Four strictly correlated electrons in a row of four model atoms

On a continuous line, the density ρ is a sum of normalized peaks, with weights 1 for exp(−1.5|x|), 1 for exp(−1.5|x − 3|), 1 for exp(−2|x − 6|) and 1 for exp(−2|x − 11|). Pairs at distance d repel with w = 1/d − 1/√(d² + 16). V is the least mean repulsion of any plan, a joint distribution of the four positions with density ρ.

Bounds on the repulsion are rounded outwards (lower ones down, upper ones up), but the terms of a sum to the nearest. Gaps come from the printed numbers.

Let N(x) be the mean number to the left of x. For falling, convex w, Seidl's plan is optimal (Colombo, De Pascale and Di Marino): draw t uniformly from (0, 1), and put the electrons where N(x) = t, t + 1, t + 2 and t + 3. It keeps the count in every interval as steady as whole numbers allow. Here the electrons' territories meet at x = 1.50, 4.72 and 8.51.

To bound its energy, cut t into K equal slices. Since w is convex, a pair's mean repulsion in a slice is at least w at its mean distance (Jensen), and at most the chord of w there, drawn across all distances that the positions' ranges allow (w at the least, if they are unbounded). For K = 5, with the chords from unrounded positions:
t | ranges of the positions | mean positions | repulsion ≥ | ≤
0 to 0.2 | −∞ to −0.62, 1.50 to 2.43, 4.72 to 5.57, 8.51 to 10.54 | −1.285, 2.028, 5.230, 10.059 | 0.1093 + 0.0227 + 0.0050 + 0.1171 + 0.0131 + 0.0476 ≥ 0.314 | 0.525
0.2 to 0.4 | −0.62 to −0.16, 2.43 to 2.86, 5.57 to 5.90, 10.54 to 10.89 | −0.36, 2.67, 5.75, 10.74 | 0.1308 + 0.0267 + 0.0053 + 0.1266 + 0.0129 + 0.0440 ≥ 0.346 | 0.361
0.4 to 0.6 | −0.16 to 0.14, 2.86 to 3.15, 5.90 to 6.12, 10.89 to 11.11 | −0.01, 3.01, 6.01, 11.00 | 0.1316 + 0.0278 + 0.0055 + 0.1333 + 0.0132 + 0.0440 ≥ 0.355 | 0.363
0.6 to 0.8 | 0.14 to 0.57, 3.15 to 3.60, 6.12 to 6.47, 11.11 to 11.46 | 0.331, 3.354, 6.271, 11.265 | 0.1313 + 0.0287 + 0.0056 + 0.1408 + 0.0136 + 0.0440 ≥ 0.364 | 0.380
0.8 to 1 | 0.57 to 1.50, 3.60 to 4.72, 6.47 to 8.51, 11.46 to ∞ | 0.97, 4.07, 6.95, 11.96 | 0.1250 + 0.0282 + 0.0055 + 0.1443 + 0.0137 + 0.0436 ≥ 0.360 | 0.600

Averaging over the slices, with the last upper bound standing for V in gap/V:
K | V ≥ | V ≤ | gap/V | time
1 | 0.347 | no bound | – | 0.02 s
2 | 0.347 | 0.826 | 137% | 0.02 s
5 | 0.3478 | 0.4458 | 28% | 0.04 s
20 | 0.3491 | 0.3584 | 2.7% | 0.1 s
100 | 0.34947 | 0.35015 | 0.19% | 0.6 s
500 | 0.349518 | 0.349578 | 0.017% | 4 s

The dual certificate is the Kantorovich potential u, whose slope at x is the leftward force from the other electrons when one is at x. With u(−∞) = 0, uncertified and from unrounded positions:
x | ρ | N(x) | the others | u′ | u
−2 | 0.038 | 0.025 | 1.7, 4.9, 9.5 | 0.060 | 0.121
−1 | 0.17 | 0.113 | 2.1, 5.3, 10.3 | 0.090 | 0.198
0 | 0.76 | 0.506 | 3.0, 6.0, 11.0 | 0.099 | 0.294
1 | 0.20 | 0.913 | 4.1, 6.9, 11.9 | 0.094 | 0.392
2 | 0.21 | 1.087 | −1.2, 5.2, 10.1 | 0.002 | 0.446
3 | 0.76 | 1.496 | 0.0, 6.0, 11.0 | 0.005 | 0.446
4 | 0.19 | 1.896 | 0.9, 6.8, 11.8 | 0.027 | 0.462
5 | 0.17 | 2.043 | −1.7, 1.8, 9.8 | −0.056 | 0.464
6 | 1.0 | 2.494 | 0.0, 3.0, 11.0 | −0.078 | 0.398
7 | 0.14 | 2.931 | 1.1, 4.2, 12.0 | −0.096 | 0.308
8 | 0.021 | 2.992 | 1.4, 4.7, 13.1 | −0.054 | 0.231
9 | 0.021 | 3.008 | −2.8, 1.5, 4.8 | −0.041 | 0.184
10 | 0.14 | 3.067 | −1.3, 1.9, 5.1 | −0.028 | 0.150
11 | 1.0 | 3.500 | 0.0, 3.0, 6.0 | −0.027 | 0.123
12 | 0.14 | 3.932 | 1.1, 4.2, 7.0 | −0.027 | 0.096

Moving the peaks, with their shapes fixed (K = 200):
centres | V ≥ | V ≤
0, 1.5, 3, 5.5 | 1.17166 | 1.17211
0, 2.25, 4.5, 8.25 | 0.60511 | 0.60542
0, 4.5, 9, 16.5 | 0.14298 | 0.14317
0, 6, 12, 22 | 0.07005 | 0.07021